A ladder of bounds on the lowest ¹Σ⁺, ³Σ⁺ and ³Π levels of He₃H₂⁶⁺ (line, R = 1.5 bohr)

Two electrons move in the continuum around fixed nuclei: He(1), He(2), He(3), H(1) and H(2) lie on a line in that order, with spacing R, where R = 1.5. In atomic units Ĥ = h₁ + h₂ + 1/r₁₂, with h = −∇²/2 − 2/r_He(1) − 2/r_He(2) − 2/r_He(3) − 1/r_H(1) − 1/r_H(2). Energies omit the nuclear repulsion, 1/1.5 + 2/1.5 + 2·4/1.5 + 2·2/3 + 4/3 + 2·2/4.5 + 2/6 ≈ 11.222. The point group is C∞v, of whose rotations about the z axis only multiples of 45° are used to sort the states. In each of the sectors ¹Σ⁺ (totally symmetric), ³Σ⁺ and ³Π (transforming like x), the levels are E₀ ≤ E₁ ≤ …, with each multiplet counted once. Enclose E₀.

Bounds are rounded outwards (lower ones and ρ down, upper ones up). Percentage gaps come from the printed numbers.

The simplest bound unites the centres. With the hydrogen-like g_A = −∇²/2 − 8/r_A, h = (1/4)g_He(1) + (1/4)g_He(2) + (1/4)g_He(3) + (1/8)g_H(1) + (1/8)g_H(2), so dropping the repulsion and filling each g's shells gives at least −64 for singlets (1s²) and −40 for triplets (1s 2s). The states of h below −1.58 are counted by the eigenvalues above 1 of its Birman–Schwinger kernel. Expanding that in 1925 Sturmians, with a bound on the rest, shows that eigenvalue number 24 is at most 0.983, so there are only 23: 9×σ + 5×π + 2×δ. Gaussian orbitals |i⟩ approximate those, and 3×σ + π more allow for correlation. Bounds on their residuals prove h ≥ Σ eᵢ|i⟩⟨i| − 1.58(1 − P), where P projects on all 28. These are the main ones used below, with their radius about the centre of charge, their mean inverse distance from each kind of centre (which shows where they sit) and their e:

orbital | √⟨r²⟩ | ⟨1/r_He(1)⟩ | ⟨1/r_He(2)⟩ | ⟨1/r_He(3)⟩ | ⟨1/r_H(1)⟩ | ⟨1/r_H(2)⟩ | e
1σ | 1.18 | 0.63 | 1.62 | 1.09 | 0.42 | 0.25 | −5.406
2σ | 1.51 | 0.80 | 0.93 | 1.46 | 0.53 | 0.28 | −4.758
3σ | 2.20 | 1.64 | 1.02 | 0.61 | 0.35 | 0.21 | −4.079
4σ | 2.37 | 0.29 | 0.43 | 0.73 | 1.26 | 0.67 | −3.183
1π | 1.7 | 0.47 | 0.74 | 0.65 | 0.39 | 0.25 | −3.052
2π | 2.2 | 0.50 | 0.54 | 0.57 | 0.45 | 0.28 | −2.509
3π | 2.9 | 0.42 | 0.44 | 0.44 | 0.45 | 0.34 | −2.018

¹Σ⁺ has 12·13/2 (σ⊗σ) + 6·7/2 (π⊗π) + 2·3/2 (δ⊗δ) = 102 configurations. ³Σ⁺ has 12·11/2 (σ⊗σ) + 6·5/2 (π⊗π) + 2·1/2 (δ⊗δ) = 82 configurations. ³Π has 12·6 (σ⊗π) + 6·2 (π⊗δ) = 84 configurations. Without repulsion a configuration has its bare energy, the sum of its e. A state with an electron outside P is only known to lie above −5.406 − 1.58 = −6.986, a ceiling on every bound from these orbitals. Bazley's projection restores part of the repulsion: by Cauchy–Schwarz, 1/r₁₂ is at least the operator that is (Q r₁₂ Q)⁻¹ on a set Q of configurations and 0 elsewhere, so that replacement lowers every level.

Alone in Q, a configuration is lifted by 1/⟨r₁₂⟩, which is less than its true ⟨1/r₁₂⟩, while the others stay at their bare energies. The lowest few are:

sector | configuration | bare | ⟨r₁₂⟩ | bare + 1/⟨r₁₂⟩ | ⟨1/r₁₂⟩
¹Σ⁺ | (1σ)² | −5.406 − 5.406 = −10.812 | 1.313 | −10.05 | 1.05
¹Σ⁺ | 1σ 2σ | −5.406 − 4.758 = −10.164 | 1.238 | −9.36 | 1.11
¹Σ⁺ | (2σ)² | −4.758 − 4.758 = −9.516 | 1.806 | −8.96 | 0.877
¹Σ⁺ | 1σ 3σ | −5.406 − 4.079 = −9.485 | 1.820 | −8.94 | 0.876
³Σ⁺ | 1σ 2σ | −5.406 − 4.758 = −10.164 | 2.029 | −9.67 | 0.567
³Σ⁺ | 1σ 3σ | −5.406 − 4.079 = −9.485 | 1.972 | −8.98 | 0.583
³Σ⁺ | 2σ 3σ | −4.758 − 4.079 = −8.837 | 2.610 | −8.45 | 0.479
³Σ⁺ | 1σ 4σ | −5.406 − 3.183 = −8.589 | 2.812 | −8.23 | 0.429
³Π | 1σ 1π | −5.406 − 3.052 = −8.458 | 1.914 | −7.94 | 0.613
³Π | 1σ 2π | −5.406 − 2.509 = −7.915 | 2.309 | −7.48 | 0.512
³Π | 2σ 1π | −4.758 − 3.052 = −7.810 | 2.075 | −7.33 | 0.568
³Π | 1σ 3π | −5.406 − 2.018 = −7.424 | 2.919 | −7.08 | 0.421

With Q made of all configurations of the lowest orbitals (52 s in all), each sector's first two levels are bounded as follows:

orbitals | size of Q in ¹Σ⁺ | E₀ ≥ | E₁ ≥ | size of Q in ³Σ⁺ | E₀ ≥ | E₁ ≥ | size of Q in ³Π | E₀ ≥ | E₁ ≥
1 | 1 | −10.164 | −10.051 | 0 | −10.164 | −9.485 | 0 | −8.458 | −7.915
2 | 3 | −10.026 | −9.485 | 1 | −9.672 | −9.485 | 0 | −8.458 | −7.915
3 | 6 | −10.004 | −9.348 | 3 | −9.652 | −8.970 | 0 | −8.458 | −7.915
4 | 10 | −10.002 | −9.333 | 6 | −9.646 | −8.964 | 0 | −8.458 | −7.915
7 | 16 | −9.988 | −9.325 | 10 | −9.646 | −8.963 | 5 | −7.927 | −7.915
11 | 31 | −9.984 | −9.311 | 22 | −9.639 | −8.957 | 14 | −7.919 | −7.490
23 | 63 | −9.979 | −9.303 | 47 | −9.637 | −8.948 | 55 | −7.903 | −7.473
25 | 84 | −9.968 | −9.292 | 66 | −9.633 | −8.943 | 65 | −7.901 | −7.473
28 | 102 | −9.966 | −9.285 | 82 | −9.631 | −8.940 | 84 | −7.900 | −7.467

For a normalized ψ of K symmetrized correlated Gaussians, λ = ⟨Ĥ⟩ is an upper bound and r = (Ĥ − λ)ψ is the residual. If λ < ρ ≤ E₁, then (Ĥ − E₀)(Ĥ − ρ) ≥ 0, which gives Temple's E₀ ≥ λ − ‖r‖²/(ρ − λ). Even with half its kinetic energy, h is certified to stay above −8.7. So with T the electrons' kinetic energy and any s > 0, Ĥ + c ≥ (T + s)/2 for c = 17.4 + s/2. Dividing the product by Ĥ + c discounts the residual's short wavelengths, and gives the weighted bound E₀ ≥ λ − μ(ρ + c)/(ρ − λ) for a certified μ ≥ 2⟨r|(T + s)⁻¹|r⟩. Both norms are rounded up far enough to cover the rounding of λ.

¹Σ⁺ has ρ = −9.285, s = 5 and c = 19.9:

K | λ | ‖r‖² | μ | Temple's bound | weighted bound | seconds
4 | −9.679 | 8.77 | 0.281 | −32.0 | −17.250 | 0.2
8 | −9.812 | 6.81 | 0.137 | −22.8 | −12.572 | 0.5
16 | −9.884 | 5.06 | 0.0588 | −18.34 | −10.927 | 1.2
32 | −9.910 | 3.06 | 0.0160 | −14.81 | −10.182 | 2.5
64 | −9.9165 | 1.56 | 0.00278 | −12.39 | −9.9633 | 5.6
128 | −9.91763 | 0.687 | 0.000356 | −11.01 | −9.92361 | 18
256 | −9.917771 | 0.259 | 3.57×10⁻⁵ | −10.328 | −9.918370 | 63

In the last row ρ − λ = 0.632771, so the weighted bound subtracts 3.57×10⁻⁵·10.615/0.632771 ≤ 0.000599.

³Σ⁺ has ρ = −8.94, s = 5 and c = 19.9:

K | λ | ‖r‖² | μ | Temple's bound | weighted bound | seconds
4 | −9.400 | 9.69 | 0.279 | −30.5 | −16.048 | 0.2
8 | −9.522 | 7.61 | 0.145 | −22.6 | −12.253 | 0.4
16 | −9.589 | 5.36 | 0.0480 | −17.85 | −10.400 | 0.8
32 | −9.610 | 2.97 | 0.0119 | −14.05 | −9.805 | 1.8
64 | −9.6152 | 1.49 | 0.00204 | −11.83 | −9.6484 | 4.7
128 | −9.61604 | 0.604 | 0.000239 | −10.510 | −9.61992 | 15
256 | −9.616141 | 0.257 | 2.45×10⁻⁵ | −9.997 | −9.616539 | 55

In the last row ρ − λ = 0.676141, so the weighted bound subtracts 2.45×10⁻⁵·10.96/0.676141 ≤ 0.000398.

³Π has ρ = −7.467, s = 5 and c = 19.9 (its Gaussians also reach ³Φ, which Bazley's bound puts above −6.986):

K | λ | ‖r‖² | μ | Temple's bound | weighted bound | seconds
4 | −7.731 | 4.39 | 0.131 | −24.4 | −13.901 | 0.2
8 | −7.815 | 3.42 | 0.0729 | −17.65 | −10.420 | 0.5
16 | −7.856 | 2.51 | 0.0283 | −14.31 | −8.761 | 1.2
32 | −7.871 | 1.65 | 0.00875 | −11.96 | −8.141 | 2.8
64 | −7.8750 | 0.844 | 0.00180 | −9.95 | −7.9299 | 8.9
128 | −7.8757 | 0.385 | 0.000388 | −8.818 | −7.8876 | 28
256 | −7.87590 | 0.165 | 7.84×10⁻⁵ | −8.280 | −7.87829 | 96

In the last row ρ − λ = 0.40890, so the weighted bound subtracts 7.84×10⁻⁵·12.433/0.40890 ≤ 0.00239.

Here are the lower bounds together. In brackets is each one's gap to the best upper bound, relative to the ionization energy (the ion's ground energy, from a separate trial function, less this level's upper bound: −5.402 + 9.917 = 4.515 for ¹Σ⁺, −5.402 + 9.616 = 4.214 for ³Σ⁺, −5.402 + 7.875 = 2.473 for ³Π).

method | ¹Σ⁺ | ³Σ⁺ | ³Π
united centres | −64 (1198%) | −40 (721%) | −40 (1299%)
bare | −10.812 (20%) | −10.164 (13%) | −8.458 (24%)
Bazley, one configuration | −10.164 (5.5%) | −9.672 (1.3%) | −7.936 (2.4%)
Bazley, 28 orbitals | −9.966 (1.1%) | −9.631 (0.35%) | −7.900 (0.97%)
Temple | −10.328 (9.1%) | −9.997 (9.0%) | −8.280 (16%)
weighted | −9.918370 (0.013%) | −9.616539 (0.0094%) | −7.87829 (0.097%)
E₀ ∈ | [−9.918370, −9.917771] | [−9.616539, −9.616141] | [−7.87829, −7.87590]

³Σ⁺ − ¹Σ⁺ is in [0.301232, 0.302229], and the first row whose bound on ³Σ⁺ proves that order is "Bazley, one configuration". ³Π − ¹Σ⁺ is in [2.039481, 2.042470], and the first row whose bound on ³Π proves that order is "bare". Adding at least 11.222 for the centres puts ¹Σ⁺ above 1.303, at least 5.303 above separated ground-state He⁺ + He⁺ + He²⁺ + H⁺ + H⁺ (−2 − 2 = −4). Adding at least 11.222 for the centres puts ³Σ⁺ above 1.605, at least 5.605 above separated ground-state He⁺ + He⁺ + He²⁺ + H⁺ + H⁺. The lowest triplet is ³Σ⁺, as the same methods give ³Π ≥ −7.87829, ³Δ ≥ −7.033 and at least −6.986 in every other sector. The last trial functions have these means, which are not bounds (Σ runs over the electrons, and equivalent centres are averaged):

state | kinetic energy | r₁₂ | 1/r₁₂ | Σ1/r_He(1) | Σ1/r_He(2) | Σ1/r_He(3) | Σ1/r_H(1) | Σ1/r_H(2)
¹Σ⁺ | 3.599 | 1.73 | 0.750 | 1.351 | 2.748 | 2.330 | 0.891 | 0.517
³Σ⁺ | 4.160 | 2.22 | 0.514 | 1.577 | 2.348 | 2.477 | 0.955 | 0.531
³Π | 2.962 | 2.14 | 0.543 | 1.106 | 2.220 | 1.706 | 0.813 | 0.505